One- and two-photon Jaynes–Cummings model: lowest level of a sector

A doublet (σz = ±1, σ₊ = σ₋† = |↑⟩⟨↓|) couples to an untruncated oscillator a. In units of a's quantum,
H = a†a + 2.5σz + 0.1(a²σ₊ + a†²σ₋) + (aσ₊ + a†σ₋).
Enclose the lowest energy E among the states that H connects to |1,↓⟩ (one quantum).

Bounds are rounded outwards (lower ones down, upper ones up). Gaps, misses and percentage errors come from the printed numbers.

a²σ₊ annihilates |1,↓⟩, and aσ₊ and a†²σ₋ alternately generate |1,↓⟩, |0,↑⟩, |2,↓⟩, |1,↑⟩, |3,↓⟩, …. In this chain d(n) = ⟨n|H|n⟩ and β(n) = ⟨n−1|H|n⟩², counting sites from 0.
|j+1,↓⟩: d(2j) = (j+1) − 2.5 = j − 1.5, β(2j) = 0.01j(j+1).
|j,↑⟩: d(2j+1) = j + 2.5, β(2j+1) = j+1.
Thus d = −1.5, 2.5, −0.5, 3.5, 0.5, 4.5, 1.5, 5.5, … and β = 0, 1, 0.02, 2, 0.06, 3, 0.12, 4, ….

For any weight q > 0, a link can lower the energy by at most qψ(n)² + (β/q)ψ(n−1)², by a completed square. So H ≥ diag R, with R(n) = d(n) − q(n) − β(n+1)/q(n+1) and q(0) = 0. The weights q(2j) = 0.1(j+1) and q(2j+1) = 0.8(j+1) give, for n ≥ 1,
R(2j) = j − 1.5 − 0.1(j+1) − 1.25 = 0.9j − 2.85,
R(2j+1) = j + 2.5 − 0.8(j+1) − 0.1(j+1) = 0.1j + 1.6.
So R = −2.75, 1.6, −1.95, 1.7, −1.05, … and E ≥ R(0) = −2.75.

Now keep sites 0 to 3 exact. For the tail, q(2j) = 0.32(j+1) and q(2j+1) = 0.8(j+1) give, for n ≥ 1,
R(2j) = j − 1.5 − 0.32(j+1) − 1.25 = 0.68j − 3.07,
R(2j+1) = j + 2.5 − 0.8(j+1) − 0.03125(j+1) = 0.16875j + 1.66875.
Beyond site 3, R(n) ≥ R(4) = −1.71 ≥ x = −1.7375, so there the pivots of H − x, eliminated inwards by p(n) = d(n) − x − β(n+1)/p(n+1), are at least q(n). From q(4) = 0.96, rounding down:
p(3): 5.2375 − 0.06/0.96 → 5.175
p(2): 1.2375 − 2/5.175 → 0.851
p(1): 4.2375 − 0.02/0.851 → 4.2139
p(0): 0.2375 − 1/4.2139 → 0.0001
All are positive, so E ≥ −1.7375. The state ψ = (100, −24, 4, −1) has Σψ² = 10593 and Σdψ² = −15000 + 1440 − 8 + 3.5 = −13564.5, and the links subtract 2(2400√1 + 96√0.02 + 4√2) ≥ 4838.4, so ⟨H⟩ ≤ (−13564.5 − 4838.4)/10593 ≤ −1.7372.

The coupling lowers the level by S = d(0) − E ≈ 0.237. Each row is a separate certificate, whose pivots keep more digits than the worked ones.
last site kept | lower (pivots) | upper (chain cut there) | gap/S | time
1 | −2.39 (tail) | −1.73 | 2.8 | 2 ms
2 | −1.779 | −1.736 | 0.18 | 2 ms
3 | −1.7373151 | −1.7373082 | 2.9e-5 | 3 ms
4 | −1.7373149 | −1.7373111 | 1.6e-5 | 3 ms
5 | −1.737311937 | −1.737311921 | 6.8e-8 | 3 ms
(tail): set by the least R further out.

The bound −2.75 misses by 427% of S, of which 23% is ⟨R⟩ − R(0) and 77% the dropped squares. Uncertified, ⟨a†a⟩ ≈ 0.948 and ⟨σz⟩ ≈ −0.893.

Second-order perturbation theory about site 0 gives −1.5 − 1/4 ≈ −1.75000, which is too low by 5.4% of S. Fourth order adds (1/4²)(1/4 − 0.02/1) ≈ 0.01438, and the sum, −1.73562, is too high by 0.71% of S.

With the couplings scaled by λ, new round weights, and the miss and S taken from each row's upper bound:
λ | bound from the least R | E | its miss/S
0.25 | −1.6000 | [−1.5156, −1.5155] | 545%
0.5 | −1.8125 | [−1.5617, −1.5616] | 407%
1.5 | −4.000 | [−2.007, −2.006] | 394%
2 | −6.500 | [−2.357, −2.356] | 484%
3 | −12.30 | [−3.82, −3.81] | 368%